Bosons at fillings 1, 3 and 6 of the lowest Landau level, between two metal gates and a contact force

Spinless bosons on the infinite plane are confined to the lowest Landau level, with ν particles per flux quantum. Lengths are in magnetic lengths. Metal planes lie at distance 3 on both sides. The pair potential is v(r) = 5 Σⱼ (−1)ʲ/√(r² + 36j²), summed over all integers j, with transform v̂(k) = 5 × 2π tanh(3k)/k. A contact force adds the pseudopotential V₀ = 1. We bound ε, the least interaction energy per particle less the uniform mean field, in this projected model.

Bounds are rounded outwards: lower ones and their terms down, and upper ones (the trial states' energies) up. Gaps and percentages come from the printed numbers.

The guiding centres Rⱼ have a structure factor s = ⟨|Σⱼ exp(ik·Rⱼ)|²⟩/N ≥ 0, averaged over angles and without the mean density's peak. Write x = k² and [f] = ∫s f exp(−x/2) dx. A particle has on average aₘ = 2ν − 2(−1)ᵐ + [Lₘ] ≥ 0 partners of relative angular momentum m, with Laguerre's Lₘ(x). The statistics make aₘ = 0 for odd m. With U = 1 + v̂/(4π), ε = ε₀ + [U]/2, where ε₀ = −½∫U exp(−x/2) dx = −3.575, rounded down. Since s ≥ 0, any W ≤ U has [W] ≤ [U]. A certificate is a W whose moment the constraints bound from below. Interval arithmetic proves each inequality for all x > 0.

ν = 1.
W = −0.447L₁ + 0.084L₃ + 0.051L₄ + 0.019L₅ = −0.293 − 0.104x + 0.748x²/2 − 0.478x³/6 + 0.146x⁴/24 − 0.019x⁵/120 ≤ U

x | 0.5 | 1 | 2 | 4 | 6.5 | 10 | 14
U | 4.435 | 3.488 | 2.767 | 2.250 | 1.981 | 1.791 | 1.668
W | −0.261 | −0.097 | 0.450 | 1.572 | 1.976 | 1.400 | 1.492

So [W] = 0.79 + 0.586ν + 0.051a₄, and ε ≥ −3.575 + 0.688 = −2.887.

ν = 3.
W = −0.35L₁ + 0.05L₃ = −0.3 + 0.2x + 0.15x²/2 − 0.05x³/6 ≤ U

x | 0.5 | 1 | 2 | 4 | 7.4 | 10 | 15
U | 4.435 | 3.488 | 2.767 | 2.250 | 1.919 | 1.791 | 1.645
W | −0.182 | −0.033 | 0.333 | 1.167 | 1.910 | 0.867 | −8.550

So [W] = 0.6 + 0.6ν, and ε ≥ −3.575 + 1.200 = −2.375.

ν = 6. Use the same certificate.

So [W] = 0.6 + 0.6ν, and ε ≥ −3.575 + 2.100 = −1.475.

From above, a condensate with one vortex in each cell of area 2π has ε = νΣU(G²) exp(−G²/2), over nonzero reciprocal vectors. The triangular lattice's first shells, of six each, have G² = 4π/√3 times 1, 3 and 4, where U = 1.928, 1.536 and 1.464. The table sums all shells, unrounded. Laughlin's 1/p state has aₘ = 0 for m < p, so its energy is at most the largest that the constraints then allow.

State | ν = 1 | ν = 3 | ν = 6
triangular vortex lattice | 0.31 | 0.93 | 1.85
square vortex lattice | 0.36 | 1.08 | 2.15
domains of Laughlin's 1/2 and a vortex lattice | 1.16 (lattice at ν = 5/4) | 2.74 (lattice at ν = 13/4) | –

Optimized lower bounds follow, first from the pair constraints up to a given m, and last with one group of them left out.

Constraints | ν = 1 | ν = 3 | ν = 6 | Time
s ≥ 0 alone | −3.58 | −3.58 | −3.58 | –
m ≤ 1 | −3.58 | −3.58 | −3.58 | 0.02 s
m ≤ 3 | −2.98 | −2.37 | −1.47 | 0.03 s
m ≤ 5 | −2.89 | −2.29 | −1.37 | 0.04 s
m ≤ 7 | −2.89 | −2.29 | −1.37 | 0.05 s
m ≤ 11 | −2.87 | −2.27 | −1.35 | 0.07 s
m ≤ 15 | −2.87 | −2.27 | −1.35 | 0.09 s
m ≤ 19 | −2.87 | −2.27 | −1.35 | 0.1 s
m ≤ 19 without the statistics' zeros | −3.58 | −3.58 | −3.58 | –
m ≤ 19 without aₘ ≥ 0 | −2.96 | −2.35 | −1.43 | –

With gaps relative to |ε₀|:
At ν = 1, −2.87 ≤ ε ≤ 0.31 (89%).
At ν = 3, −2.27 ≤ ε ≤ 0.93 (90%).
At ν = 6, −1.35 ≤ ε ≤ 1.85 (90%).

The first amplitudes at the relaxations' optima are uncertified, and 0 means under 0.0005.

m | 0 | 2 | 4 | 6
pseudopotential Vₘ | 4.35 | 0.694 | 0.335 | 0.195
ν = 1: aₘ with pair constraints | 0.72 | 7.38 | 0 | 4.36
in the best trial state | 2.32 | 6.13 | 0 | 8.57
ν = 3: aₘ with pair constraints | 5.35 | 19.71 | 0 | 20.59
in the best trial state | 6.96 | 18.39 | 0 | 25.71
ν = 6: aₘ with pair constraints | 12.30 | 38.12 | 0 | 46.07
in the best trial state | 13.92 | 36.79 | 0 | 51.43